A sum of squares for the XY model in a field on an open ladder of three rungs

Each site has a spin ½ with Pauli matrices X, Y, Z, and a string is a product of these. Enclose the lowest eigenvalue E₀ of
  (a) H = X₁X₂ + 3X₁X₃ + 3X₂X₄ + 4X₃X₄ + 3X₃X₅ + 3X₄X₆ + X₅X₆ + 4Y₁Y₂ + Y₁Y₃ + Y₂Y₄ + 2Y₃Y₄ + Y₃Y₅ + Y₄Y₆ + 4Y₅Y₆ − 5Z₁ − 5Z₂ − 5Z₃ − 5Z₄ − 5Z₅ − 5Z₆
  (b) H = X₁X₂ + X₁X₃ + X₂X₄ + X₃X₄ + X₃X₅ + X₄X₆ + X₅X₆ − 2Y₁Y₂ − 3Y₁Y₃ − 3Y₂Y₄ + 2Y₃Y₄ − 3Y₃Y₅ − 3Y₄Y₆ − 2Y₅Y₆ − 3Z₁ − 3Z₂ − Z₃ − Z₄ − 3Z₅ − 3Z₆

Bounds are rounded outwards (lower ones down, upper ones up). Unless stated otherwise, percentages come from the rounded numbers as printed.

(a) Giving each term its own lowest eigenvalue, E₀ ≥ −62. The aim is to write the energy as a constant plus squares A†A, whose means cannot be negative. H is unchanged by the site permutations (1 5)(2 6) and (1 2)(3 4)(5 6). Average the ground state over the group that these generate, and write ≃ between operators that then have equal means. Then H ≃ 2X₁X₂ + 12X₁X₃ + 4X₃X₄ + 8Y₁Y₂ + 4Y₁Y₃ + 2Y₃Y₄ − 20Z₁ − 10Z₃. In A†A, two strings with real coefficients leave a cross term only if they commute, and a relative factor i reverses that. Take
  A₁ = 4 + 3X₃X₅ − 3Z₅ + 2iY₃X₅ + iY₅X₆
    A₁†A₁ = 39 + 24X₃X₅ − 24Z₅ − 12Z₃ − 6X₃Z₅X₆ + 12Y₃Y₅ − 6X₅X₆ ≃ 39 + 24X₁X₃ − 24Z₁ − 12Z₃ − 6Z₁X₂X₃ + 12Y₁Y₃ − 6X₁X₂
  A₂ = 4 + 3X₃X₄ − 3Z₄ + 2iY₃X₄
    A₂†A₂ = 38 + 24X₃X₄ − 24Z₄ − 12Z₃ + 12Y₃Y₄ ≃ 38 + 24X₃X₄ − 36Z₃ + 12Y₃Y₄
  A₃ = 8 + 3X₂X₄ + 6Y₁Y₂ − 6Z₂ − 4iX₁Y₂
    A₃†A₃ = 161 + 48X₂X₄ + 96Y₁Y₂ − 96Z₂ + 24X₁Z₂X₄ − 48Z₁ + 48X₁X₂ ≃ 161 + 48X₁X₃ + 96Y₁Y₂ − 144Z₁ + 24Z₁X₂X₃ + 48X₁X₂
Let W = 4A₁†A₁ + 2A₂†A₂ + A₃†A₃, and compare it with the energy term by term:
operator | coefficient in W | in 12H
X₁X₂ | 4·(−6) + 48 = 24 | 24
X₁X₃ | 4·24 + 48 = 144 | 144
X₃X₄ | 2·24 = 48 | 48
Y₁Y₂ | 96 | 96
Y₁Y₃ | 4·12 = 48 | 48
Y₃Y₄ | 2·12 = 24 | 24
Z₁ | 4·(−24) − 144 = −240 | −240
Z₃ | 4·(−12) + 2·(−36) = −120 | −120
Z₁X₂X₃ | 4·(−6) + 24 = 0 | 0
1 | 4·39 + 2·38 + 161 = 393 | 0
So 12H ≃ W − 393. As ⟨W⟩ ≥ 0, E₀ ≥ −131/4 = −32.75.

For an upper bound, take these blocks side by side (unnormalized, with Z = 1 on ↑):
  3|↑↑⟩ − |↑↓⟩ + |↓↑⟩ on sites 1 and 2, with ⟨X₁⟩ = 6/11, ⟨Y₁⟩ = ⟨Y₂⟩ = 0, ⟨Z₁⟩ = ⟨Z₂⟩ = 9/11, ⟨X₂⟩ = −6/11, ⟨X₁X₂⟩ = ⟨Y₁Y₂⟩ = −2/11
  4|↑↑⟩ + 2|↑↓⟩ − 2|↓↑⟩ − |↓↓⟩ on sites 3 and 4, with ⟨X₃⟩ = −4/5, ⟨Y₃⟩ = ⟨Y₄⟩ = ⟨Y₃Y₄⟩ = 0, ⟨Z₃⟩ = ⟨Z₄⟩ = 3/5, ⟨X₄⟩ = 4/5, ⟨X₃X₄⟩ = −16/25
  3|↑↑⟩ − |↑↓⟩ + |↓↑⟩ on sites 5 and 6, with ⟨X₅⟩ = 6/11, ⟨Y₅⟩ = ⟨Y₆⟩ = 0, ⟨Z₅⟩ = ⟨Z₆⟩ = 9/11, ⟨X₆⟩ = −6/11, ⟨X₅X₆⟩ = ⟨Y₅Y₆⟩ = −2/11
A term's mean is the product of its parts' means in the blocks. This gives ⟨H⟩ = −2/11 + 3·(6/11)·(−4/5) + 3·(−6/11)·(4/5) + 4·(−16/25) + 3·(−4/5)·(6/11) + 3·(4/5)·(−6/11) − 2/11 + 4·(−2/11) + 4·(−2/11) − 5·(9/11) − 5·(9/11) − 5·(3/5) − 5·(3/5) − 5·(9/11) − 5·(9/11) = −8794/275 ≤ −31.9781.

Hence −32.75 ≤ E₀ ≤ −31.9781, a gap of 2.4% of the trial energy's depth below the spectrum's mean (at 0). Numerically (uncertified) E₀ ≈ −32.2686, so the lower bound has 62% of the slack. Of the unrounded lower bound's slack in the ground state, in shares rounded to add up, the squares in turn hold 15%, 24%, 61%.

(b) Term by term, E₀ ≥ −39. Average as before. Then H ≃ 2X₁X₂ + 4X₁X₃ + X₃X₄ − 4Y₁Y₂ − 12Y₁Y₃ + 2Y₃Y₄ − 12Z₁ − 2Z₃. Take
  A₁ = 8Y₁Y₃ + 2Y₂Y₄ − 4Y₃Y₄ − 8Z₁ + 2Z₂ − 10iX₁Y₃ + 2iY₃X₄ + iX₂Y₄
    A₁†A₁ = 257 + 32Y₁Y₂Y₃Y₄ − 64Y₁Y₄ + 32Y₁Z₂Y₃ − 160Z₁ − 16Y₂Y₃ − 32Z₁Y₂Y₄ + 8Y₂Y₃Z₄ + 4Z₂ + 64Z₁Y₃Y₄ − 16Z₂Y₃Y₄ − 16Z₄ − 32Z₁Z₂ − 160Y₁Y₃ − 4Y₂Y₄ − 40X₁X₄ − 20X₁X₂Y₃Y₄ ≃ 257 + 32Y₁Y₂Y₃Y₄ − 80Y₁Y₄ − 156Z₁ + 8Y₁Z₃Y₄ + 48Z₁Y₃Y₄ − 16Z₃ − 32Z₁Z₂ − 164Y₁Y₃ − 40X₁X₄ − 20X₁X₂Y₃Y₄
  A₂ = Y₃Y₄ + 2Z₁ − 3Z₃ − iY₃X₄ − 2iX₃Y₅
    A₂†A₂ = 19 + 4Z₁Y₃Y₄ − 2Z₄ − 4Z₃Y₄Y₅ − 12Z₁Z₃ + 6X₃X₄ − 12Y₃Y₅ ≃ 19 + 4Z₁Y₃Y₄ − 2Z₃ − 4Y₁Z₃Y₄ − 12Z₁Z₃ + 6X₃X₄ − 12Y₁Y₃
  A₃ = 8 + 2X₃X₅ + X₅X₆ + Y₃Y₄ − 4Y₃Y₅ − 2Y₅Y₆ − 5Z₅ − iX₃Y₄
    A₃†A₃ = 116 + 32X₃X₅ + 16X₅X₆ + 16Y₃Y₄ − 64Y₃Y₅ − 32Y₅Y₆ − 80Z₅ + 4X₃X₆ + 16Z₃Z₅ + 2Y₃Y₄X₅X₆ + 4Z₅Z₆ − 8Y₄Y₅ − 4Y₃Y₄Y₅Y₆ − 10Y₃Y₄Z₅ − 2Z₃ + 16Y₃Y₆ + 8Z₃Y₄Y₅ ≃ 116 + 32X₁X₃ + 16X₁X₂ + 16Y₃Y₄ − 64Y₁Y₃ − 32Y₁Y₂ − 80Z₁ + 4X₁X₄ + 16Z₁Z₃ + 2X₁X₂Y₃Y₄ + 4Z₁Z₂ + 8Y₁Y₄ − 4Y₁Y₂Y₃Y₄ − 10Z₁Y₃Y₄ − 2Z₃ + 8Y₁Z₃Y₄
Let W = A₁†A₁ + 13A₂†A₂ + 10A₃†A₃:
operator | in W | in 80H
X₁X₂ | 10·16 = 160 | 160
X₁X₃ | 10·32 = 320 | 320
X₃X₄ | 13·6 = 78 | 80
Y₁Y₂ | 10·(−32) = −320 | −320
Y₁Y₃ | −164 + 13·(−12) + 10·(−64) = −960 | −960
Y₃Y₄ | 10·16 = 160 | 160
Z₁ | −156 + 10·(−80) = −956 | −960
Z₃ | −16 + 13·(−2) + 10·(−2) = −62 | −160
Y₁Y₂Y₃Y₄ | 32 + 10·(−4) = −8 | 0
Y₁Y₄ | −80 + 10·8 = 0 | 0
Y₁Z₃Y₄ | 8 + 13·(−4) + 10·8 = 36 | 0
Z₁Y₃Y₄ | 48 + 13·4 + 10·(−10) = 0 | 0
Z₁Z₂ | −32 + 10·4 = 8 | 0
X₁X₄ | −40 + 10·4 = 0 | 0
X₁X₂Y₃Y₄ | −20 + 10·2 = 0 | 0
Z₁Z₃ | 13·(−12) + 10·16 = 4 | 0
1 | 257 + 13·19 + 10·116 = 1664 | 0
So 80H ≃ W − 1664 + 2X₃X₄ − 4Z₁ − 98Z₃ + 8Y₁Y₂Y₃Y₄ − 36Y₁Z₃Y₄ − 8Z₁Z₂ − 4Z₁Z₃. As ⟨W⟩ ≥ 0 and no string's mean exceeds 1 in size, E₀ ≥ (−1664 − 2 − 4 − 98 − 8 − 36 − 8 − 4)/80 = −114/5 = −22.8.

For an upper bound, take these blocks side by side:
  7|↑↑↑⟩ − 3|↑↓↓⟩ − |↓↑↓⟩ − 3|↓↓↑⟩ on sites 1, 3 and 5, with ⟨X₁⟩ = ⟨Y₁⟩ = ⟨X₃⟩ = ⟨Y₃⟩ = ⟨X₅⟩ = ⟨Y₅⟩ = 0, ⟨Z₁⟩ = ⟨Z₅⟩ = ⟨Y₁Y₃⟩ = ⟨Y₃Y₅⟩ = 12/17, ⟨Z₃⟩ = 8/17, ⟨X₁X₃⟩ = ⟨X₃X₅⟩ = −9/17
  7|↑↑↑⟩ − 3|↑↓↓⟩ − |↓↑↓⟩ − 3|↓↓↑⟩ on sites 2, 4 and 6, with ⟨X₂⟩ = ⟨Y₂⟩ = ⟨X₄⟩ = ⟨Y₄⟩ = ⟨X₆⟩ = ⟨Y₆⟩ = 0, ⟨Z₂⟩ = ⟨Z₆⟩ = ⟨Y₂Y₄⟩ = ⟨Y₄Y₆⟩ = 12/17, ⟨Z₄⟩ = 8/17, ⟨X₂X₄⟩ = ⟨X₄X₆⟩ = −9/17
This gives ⟨H⟩ = −9/17 − 9/17 − 9/17 − 9/17 − 3·(12/17) − 3·(12/17) − 3·(12/17) − 3·(12/17) − 3·(12/17) − 3·(12/17) − 8/17 − 8/17 − 3·(12/17) − 3·(12/17) = −20.

Hence −22.8 ≤ E₀ ≤ −20, a gap of 14% of the trial energy's depth below the spectrum's mean (at 0). Numerically E₀ ≈ −21.0164, so the lower bound has 64% of the slack. The squares hold 9%, 7%, 20%, and the leftover terms 64%.